First stop band of a dielectric stack of five layers

An infinite stack of period 1 has thicknesses d = 0.25, 0.1, 0.45, 0.1 and 0.1 and permittivities ε = 3, 4, 2.25, 2 and 9. Let ν be the period over the vacuum wavelength, and λ = (2πν)². At normal incidence −(p u′)′ = λ w u, with p = 1 and w = ε. Bound the edges ν₁ and ν₂ of the first gap.

Bounds are rounded outwards (lower ones down, upper ones up). Percentages come from the printed numbers, and those after “at least” are rounded down.

The edges are the two lowest antiperiodic eigenvalues λⱼ = 1/xⱼ, and by Hadamard's theorem the period's transfer matrix has (2 + tr T)/4 = Π(1 − λxⱼ). A layer with r = d/p, m = wd and φ² = λrm multiplies (u, pu′) by [[cos φ, r sin φ/φ], [−λm sin φ/φ, cos φ]]. The running product T is a power series with exact rational coefficients, shown here cut short and rounded:

through layer | r | m | T₁₁ | T₁₂ | T₂₁ | T₂₂
1 | 0.25 | 0.75 | 1 − 0.09375λ + 0.0014648λ² | 0.25 − 0.0078125λ | −0.75λ + 0.0234375λ² | 1 − 0.09375λ + 0.0014648λ²
2 | 0.1 | 0.4 | 1 − 0.18875λ + 0.0062503λ² | 0.35 − 0.022854λ | −1.15λ + 0.078604λ² | 1 − 0.21375λ + 0.0071982λ²
3 | 0.45 | 1.0125 | 1 − 0.93406λ + 0.13257λ² | 0.8 − 0.23295λ | −2.1625λ + 0.60858λ² | 1 − 0.79594λ + 0.11459λ²
4 | 0.1 | 0.2 | 1 − 1.1603λ + 0.20351λ² | 0.9 − 0.320875λ | −2.3625λ + 0.81769λ² | 1 − 0.96594λ + 0.16969λ²
5 | 0.1 | 0.9 | 1 − 1.4416λ + 0.34137λ² | 1 − 0.45947λ | −3.2625λ + 1.9818λ² | 1 − 1.8209λ + 0.51443λ²

The full, unrounded product has
(2 + tr T)/4 ≈ 1 − 0.815625 λ + 0.2139510 λ² − 0.02213007 λ³ + 0.001217415 λ⁴ − 4.153355×10⁻⁵ λ⁵ + …

The xⱼ are the Green's operator's eigenvalues, all positive, and Newton's identities give its traces sₙ = Σ xⱼⁿ:
s₁ = Σr Σm/4 = 1×3.2625/4 = 0.815625
s₂ ≈ 0.815625 s₁ − 0.2139510 × 2 ≈ 0.2373421
s₃ ≈ 0.815625 s₂ − 0.2139510 s₁ + 0.02213007 × 3 ≈ 0.08546858
s₄ ≈ 0.815625 s₃ − 0.2139510 s₂ + 0.02213007 s₁ − 0.001217415 × 4 ≈ 0.03211091
s₅ ≈ 0.815625 s₄ − 0.2139510 s₃ + 0.02213007 s₂ − 0.001217415 s₁ + 4.153355×10⁻⁵ × 5 ≈ 0.01237148

Since x₁ ≤ s₁, ν₁ ≥ 0.176 (Lyapunov, Krein). The ratio sₙ/sₙ₋₁ bounds x₁ from below, being a weighted mean of the xⱼ. Likewise the roots of (s₃ − xs₂)(s₅ − xs₄) = (s₄ − xs₃)² are Ritz values, and bound x₁ and x₂ from below. From these s₂ to s₅, x² − 0.606206x + 0.0830054 ≈ 0, so x₁ ≥ 0.39726 and x₂ ≥ 0.208. Each leaves less of s₅ for the other: x₁⁵ + x₂⁵ ≤ s₅, with x₂ ≤ x₁, gives x₁ ≤ 0.41277 and x₂ ≤ 0.302. The exact traces confirm all four. Without rounding, in terms of ν = 1/(2π√x), and ending at other traces, against a true gap of about 0.060966 (uncertified, from the roots of 2 + tr T):

last trace | ν₁ | ν₂ | share of the gap proved
1 | ≥ 0.176 | ≥ 0.249 | none
2 | [0.228, 0.296] | ≥ 0.271 | none
3 | [0.239, 0.266] | ≥ 0.273 | 11.5%
4 | [0.244, 0.259] | [0.278, 0.638] | 31.2%
5 | [0.2477, 0.2526] | [0.290, 0.349] | 61.3%
6 | [0.24932, 0.24996] | [0.304, 0.316] | 88.6%
7 | [0.249553, 0.249613] | [0.3096, 0.3112] | 98.4%
8 | [0.2495751, 0.2495808] | [0.31040, 0.31064] | 99.8%
9 | [0.2495771, 0.2495778] | [0.310523, 0.310558] | 99.97%

Nine traces take 29 ms and forbid 0.2495778 < ν < 0.310523, a band 22% as wide as its central frequency. By their upper bounds, the two edges supply at least 49% and 32% of s₁, and 78% and 21% of s₃. The travel time is Σ√(rm) ≈ 0.433 + 0.200 + 0.675 + 0.141 + 0.300, so Bragg's condition gives ν ≈ 0.286, inside the gap.